A wire network of eight cells at flux 2/5 per square

1 · · · ·
2 2 3 3 ·
4 3 3 3 3
5 6 7 3 8

Equal digits mark the unit squares of one cell, and thin wires follow the cells' outlines. With f = 2/5 flux quanta per square, bound the lowest eigenvalue λ of (−i d/ds − a)², where a is the vector potential along a wire and junctions are Kirchhoff. In a superconductor, λ sets the Little–Parks shift of Tc.

Bounds are rounded outwards (lower ones down, upper ones up). Percentages come from the printed bounds.

From the picture's lower left corner, the junctions are at A(0, 3), B(1, 3), C(2, 3), D(0, 2), E(1, 2), F(0, 1), G(1, 1), H(2, 1), I(5, 1), J(1, 0), K(2, 0), L(3, 0), M(4, 0). A ring of length P whose flux is δ from an integer costs at least (2πδ/P)². Share out each wire's kinetic energy among rings:

cells enclosed | wires | P | flux | level | share | share×level ≥
1 | AB AB′ | 4 | 2/5 | π²/25 | 1/4 | 0.0986
2 | AB AD BC CE DE | 6 | 4/5 | π²/225 | 1/4 | 0.0109
4 | DE DF EG FG | 4 | 2/5 | π²/25 | 1/4 | 0.0986
5 | FG FJ GJ | 4 | 2/5 | π²/25 | 1/4 | 0.0986
6 | GH GJ HK JK | 4 | 2/5 | π²/25 | 1/4 | 0.0986
7 | HK HL KL | 4 | 2/5 | π²/25 | 1/4 | 0.0986
8 | IM IM′ | 4 | 2/5 | π²/25 | 1/4 | 0.0986
1, 2, 4 | AB′ AD BC CE DF EG FG | 10 | 8/5 | 4π²/625 | 1/4 | 0.0157
3, 6, 7 | CE CI EG GJ IM′ JK KL LM | 14 | 18/5 | 4π²/1225 | 1/4 | 0.0080
3, 7, 8 | CE CI EG GH HK IM KL LM | 14 | 18/5 | 4π²/1225 | 1/4 | 0.0080
2, 3, 4, 8 | AB AD BC CI DF FG GH HL IM LM | 16 | 22/5 | π²/400 | 1/4 | 0.0061
2, 3, 4, 5, 6, 7, 8 | AB AD BC CI DF FJ IM JK KL LM | 16 | 28/5 | π²/400 | 1/4 | 0.0061

No wire's shares may exceed 1 in all, and each wire collects share×level from every ring through it. The phase θ is for later.

wire | cells beside it | ℓ | θ = 2πf∫x dy | share used | cost per probability
AB | 1, 2 | 1 | 0 | 1 | 0.0986 + 0.0109 + 0.0061 + 0.0061 = 0.1217
AB′ | 1 | 3 | −4π/5 | 1/2 | 0.0986 + 0.0157 = 0.1143
AD | 2 | 1 | 0 | 1 | 0.0109 + 0.0157 + 0.0061 + 0.0061 = 0.0388
BC | 2 | 1 | 0 | 1 | 0.0109 + 0.0157 + 0.0061 + 0.0061 = 0.0388
CE | 2, 3 | 2 | −8π/5 | 1 | 0.0109 + 0.0157 + 0.0080 + 0.0080 = 0.0426
CI | 3 | 5 | −36π/5 | 1 | 0.0080 + 0.0080 + 0.0061 + 0.0061 = 0.0282
DE | 2, 4 | 1 | 0 | 1/2 | 0.0109 + 0.0986 = 0.1095
DF | 4 | 1 | 0 | 1 | 0.0986 + 0.0157 + 0.0061 + 0.0061 = 0.1265
EG | 3, 4 | 1 | −4π/5 | 1 | 0.0986 + 0.0157 + 0.0080 + 0.0080 = 0.1303
FG | 4, 5 | 1 | 0 | 1 | 0.0986 + 0.0986 + 0.0157 + 0.0061 = 0.2190
FJ | 5 | 2 | 0 | 1/2 | 0.0986 + 0.0061 = 0.1047
GH | 3, 6 | 1 | 0 | 3/4 | 0.0986 + 0.0080 + 0.0061 = 0.1127
GJ | 5, 6 | 1 | −4π/5 | 3/4 | 0.0986 + 0.0986 + 0.0080 = 0.2052
HK | 6, 7 | 1 | −8π/5 | 3/4 | 0.0986 + 0.0986 + 0.0080 = 0.2052
HL | 3, 7 | 2 | −12π/5 | 1/2 | 0.0986 + 0.0061 = 0.1047
IM | 8 | 2 | −4π | 1 | 0.0986 + 0.0080 + 0.0061 + 0.0061 = 0.1188
IM′ | 3, 8 | 2 | −16π/5 | 1/2 | 0.0986 + 0.0080 = 0.1066
JK | 6 | 1 | 0 | 3/4 | 0.0986 + 0.0080 + 0.0061 = 0.1127
KL | 7 | 1 | 0 | 1 | 0.0986 + 0.0080 + 0.0080 + 0.0061 = 0.1207
LM | 3 | 1 | 0 | 1 | 0.0080 + 0.0080 + 0.0061 + 0.0061 = 0.0282

The cheapest wire bounds the whole, so λ ≥ 0.0282, set by CI and LM. From above, London's trial state has constant modulus. If its phase winds (0, 1, 3, 0, 0, 1, 0, 0) times around the cells, its loop currents 2πj obey Kirchhoff's equations, with lengths as resistances and winding − flux as the source:

4j₁ − j₂ = −2/5
−j₁ + 6j₂ − 2j₃ − j₄ = 1 − 4/5
−2j₂ + 14j₃ − j₄ − j₆ − 2j₇ − 2j₈ = 3 − 14/5
−j₂ − j₃ + 4j₄ − j₅ = −2/5
−j₄ + 4j₅ − j₆ = −2/5
−j₃ − j₅ + 4j₆ − j₇ = 1 − 2/5
−2j₃ − j₆ + 4j₇ = −2/5
−2j₃ + 4j₈ = −2/5

Thus j ≈ (−0.1031, −0.0123, −0.0178, −0.1349, −0.1095, 0.0970, −0.0847, −0.1089), and Σj×(right side) ≈ 0.2686. Times 4π², over the total length 31, this gives λ ≤ 0.3421. The windings (0, 1, 3, 0, 1, 0, 0, 0) give the next-lowest value, 0.3604.

Solving on each wire gives an exact count. The levels below k² number Σ⌊kℓ/π⌋ plus the negative pivots of the Hermitian matrix with diagonal Σ cot kℓ and off-diagonals −Σexp(iθ)/sin kℓ.

Here every kℓ is below π, so only the pivots count.

k | pivots, A to M | count
0.3865 | 5.35, 4.69, 1.60, 5.70, 3.12, 4.09, 6.62, 4.88, 0.306, 4.37, 4.63, 4.60, 0.025 | 0
0.3866 | 5.35, 4.69, 1.60, 5.69, 3.11, 4.09, 6.62, 4.88, 0.302, 4.36, 4.63, 4.60, −0.025 | 1

The count gives 0.149382 ≤ λ ≤ 0.149460. The rings reach 19% of that upper bound, and London's exceeds it by 129%.

The three methods at this and other fields:

flux f | rings' bound, best shares | λ | London's bound | windings
1/16 | 0.0173 | 0.0326 to 0.0327 | 0.0338 | (0, 0, 1, 0, 0, 0, 0, 0)
1/8 | 0.0329 | 0.0635 to 0.0636 | 0.0764 | (0, 0, 1, 0, 0, 0, 0, 0)
3/16 | 0.0452 | 0.0988 to 0.0989 | 0.153 | (0, 0, 2, 0, 0, 0, 0, 0)
1/4 | 0.0474 | 0.118 to 0.119 | 0.200 | (0, 1, 2, 0, 0, 0, 0, 0)
3/8 | 0.0377 | 0.145 to 0.146 | 0.316 | (0, 1, 3, 0, 0, 1, 0, 0)
2/5 | 0.0295 | 0.149382 to 0.149460 | 0.343 | (0, 1, 3, 0, 0, 1, 0, 0)
1/2 | 0.0474 | 0.156 to 0.157 | 0.400 | (0, 1, 4, 1, 0, 1, 0, 0)